Seven s and d bosons between the U(5), O(6) and SU(3) limits: the lowest L = 2 level

In the interacting boson model of a nucleus, seven bosons occupy one s and five d states. With n_d the number of d bosons, d̃_m = (−1)^m d_(−m) and T_k = [d† × d̃] coupled to rank k,
H = 25 n_d − Q·Q, Q = d†s + s†d̃ − 0.2 (√7/2) T₂,
in units of the quadrupole strength. Bound E, the lowest energy with angular momentum L = 2.

After allowing for any numerical error, bounds are rounded outwards (lower ones down, upper ones up), and gaps come from the printed numbers. In the pair matrices, diagonal elements are rounded down, and the others away from zero.

Q = 0.8 Q′ + 0.2 Q″ mixes generators of O(6) and SU(3), so Q·Q = 0.8 Q′·Q′ + 0.2 Q″·Q″ − 0.28 T₂·T₂. In the labels σ of O(6) and τ of O(5), Q′·Q′ = σ(σ + 4) − τ(τ + 3), while Q″·Q″ = C/2 − 3L(L + 1)/8 with the SU(3) Casimir C = λ² + μ² + λμ + 3λ + 3μ, and T₂·T₂ = [4n_d(n_d + 5) − 4τ(τ + 3) + L(L + 1)]/14. So at L = 2, H = f − 0.8 σ(σ + 4) − 0.1 C, with f = 25.4 n_d + 0.08 n_d² + 0.72 τ(τ + 3) + 0.57, and E is at least the sum of the parts' minima. This L allows τ = 1, 2, 4, 5, 7 with n_d = τ, τ + 2, …, and f is least at n_d = 1, τ = 1. With σ ≤ 7 and C ≤ 14·17 (at λ = 14, μ = 0), E ≥ 28.93 − 61.6 − 23.8 ≥ −56.47. The first two parts both conserve τ, and together are tridiagonal in n_d, since σ(σ + 4) = 7·11 − P†P with P = d̃·d̃ − s². At τ = 1 the diagonal is (−8.67, 39.57, 101.25, 176.37) and the off-diagonal −0.8·(√420, √432, √132), with no eigenvalue below −13.94. Next, τ = 2 has none below 9.29, τ = 4 none below 65.38 and τ = 5 none below 97.86, nor does the remaining τ. So E ≥ −13.94 − 23.8 ≥ −37.74.

H is also a sum over 21 pairs, once one-body terms are shared among 6 partners. On the pair states (s², d²) of spin 0, (sd, d²) of spin 2 and d² of spin 4, the pair Hamiltonian, rounded so that its lowest eigenvalues can only fall, is [−1.6667, −4.4722; −4.4722, 7.8366], [1.155, 0.7484; 0.7484, 8.0066] and 7.9366, with lowest eigenvalues ≥ −3.4403, 1.0742 and 7.9366. So E ≥ 21·(−3.4403) ≥ −72.25. Fixing ⟨L·L⟩ = 6 gives −48.66. That optimum is no state, since its unrounded moments give ⟨|d†s − s†d̃|²⟩ ≈ −3.7 and ⟨T₃·T₃⟩ ≈ −1.0.

Squares of one-body operators can't be negative, so they can be subtracted from H first, as can any multiple of L·L − 6, which vanishes in this sector. The best choice, rounded, is O₁†·O₁ + 0.95 (L·L − 6), with O₁ = −0.4 d†s + 1.3 s†d̃ + 0.1 (√7/2) T₂. The pair matrices become [−1.662, −2.1467; −2.1467, 17.0039], [−1.7915, 0.58; 0.58, 11.5164] and −1.8711, with lowest eigenvalues ≥ −1.9058, −1.8168 and −1.8711. So E ≥ 21·(−1.9058) ≥ −40.03. Unrounded, the bound is −39.77. Reoptimized, it falls to −45.05 without the squares of rank 2, while any other one kind can be left out to these digits.

The lowest L = 2 states of the three symmetry limits, and diagonalization (64 states), give upper bounds. The relaxations' moments are uncertified.
source | bound on E | ⟨n_d⟩ | ⟨n_d²⟩ | ⟨Q·Q⟩
U(5) vibrator | ≤ −18.06 | 1.00 | 1.00 | 43.07
O(6) γ-soft rotor | ≤ −1.56 | 2.87 | 10.11 | 73.44
SU(3) rotor | ≤ 40.41 | 4.38 | 20.94 | 69.21
diagonalization | ≤ −26.76 | 1.32 | 2.33 | 59.87
with squares (30 ms) | ≥ −39.77 | 0.64 | 2.45 | 55.82
pairs and L·L (30 ms) | ≥ −48.66 | 0.76 | 5.35 | 67.78
So −37.74 ≤ E ≤ −26.76, with the lower bound from the tridiagonal matrices. Relative to the quadrupole energy 59.87, the gaps are 50% for the separate Casimirs, 18% for the tridiagonal bound, 37% for pairs with ⟨L·L⟩ fixed and 22% with squares. Those last two fix only the mean of L·L, and mixing 1/35 of the true L = 14 level into the L = 0 one meets that at the energy (1/35)·166.67 + (34/35)·(−45.05) ≈ −39.00, which no positivity condition could exclude.

Two lower bounds and the upper bound, for even L up to 8:
L | tridiagonal | with squares | E ≤
0 | −57.90 | −45.36 | −45.05
2 | −37.74 | −39.77 | −26.76
4 | −13.18 | −26.46 | −3.95
6 | 15.42 | −5.53 | 22.95
8 | 47.85 | 23.13 | 53.66
E(2) − E(0) lies between 7.31 and 18.60, and the ratio [E(4) − E(0)]/[E(2) − E(0)] between 1.73 and 5.63.